Two charged anyons with statistics parameter 1/5 in a trap, between two solvable couplings

Two anyons in a plane gain the phase exp(iπα), α = 1/5, on exchange, and their wavefunction vanishes at contact. They have H = ½(p₁² + p₂² + r₁² + r₂²) + V in oscillator units, with V = 1/r at distance r. E is the lowest level with relative angular momentum −2 + α and an unexcited centre of mass.

Bounds are rounded outwards (lower ones down, upper ones up), and λ's fraction of the way between the solvable couplings is rounded down. Relative errors come from the printed numbers.

Write the state as f(r) times the free r^(9/5) exp(−r²/4). On f, H = 19/5 + K + V, and means ⟨…⟩ have the weight r^(23/5) exp(−r²/2). Here Krᵏ = k rᵏ − k(k + 18/5) rᵏ⁻². With V = λ/r and ε = E − 19/5, f = Σcₖrᵏ needs k(k + 18/5)cₖ = λcₖ₋₁ + (k − 2 − ε)cₖ₋₂, with c₀ = 1.

At λ = 0, f = 1 has ε = 0.

To end at degree 1 the series needs ε = 1, and then c₁ = (5/23)λ and c₂ = −5/56 + (25/1288)λ². The largest zero of c₂, λ² = 23/5, λ ≈ 2.14476, gives the nodeless ground state f ≈ 1 + 0.4663r.

ε(λ) is concave, being a minimum of linear functions, and λ = 1 lies at least 0.46625 of the way from 0 to 2.14476, so ε ≥ 0.46625 ≥ 0.466. The two exact states, used as trial states, give the tangents 1 × 0.49209 ≤ 0.493 and 1 − 1.14476 × 0.44283 ≤ 0.494, whose slopes are their means of 1/r. The chord can be rescaled. Give the first problem 0.55 of the relative kinetic energy and 0.482 of the trap, and the second the rest. They use 2.14476(0.45³ × 0.518)^¼ ≈ 0.9997 of λ, so ε ≥ (14/5)√(0.55 × 0.482) + (19/5)√(0.45 × 0.518) − 14/5 ≥ 0.4763.

At λ = 1 itself, take ε = 0.217, the best from a scan, and stop at degree 1, working with exact coefficients and rounding only for display:
f ≈ 1 + (5/23)r
(K + V − 0.217)f ≈ 0.0003913 + 0.1702r.
Both are positive, so Barta gives ε ≥ 0.217.

⟨Krᵏ⟩ = 0 and ⟨r⟩ = μ = √2 Γ(33/10)/Γ(14/5) ≈ 2.263629 give ⟨r²⟩ = 28/5. So Barta's unrounded f has ⟨f²⟩ ≈ 2.2488, mean 0.217 + 0.2637426 and variance 0.0027243. The second level is 2 at λ = 0, and it rises with λ, so Temple subtracts 0.0027243/(2 − 0.4807426).

Against the estimate ε ≈ 0.47941295 from 14 powers:
method | ε | relative error
chord | ≥ 0.466 | 2.8%
rescaled chord | ≥ 0.4763 | 0.65%
series of degree 1 | ≥ 0.217 | 55%
Temple | ≥ 0.47894 | 0.099%
better tangent | ≤ 0.493 | 2.8%
mean of Barta's f | ≤ 0.4808 | 0.29%
Hence 4.27894 ≤ E ≤ 4.2808.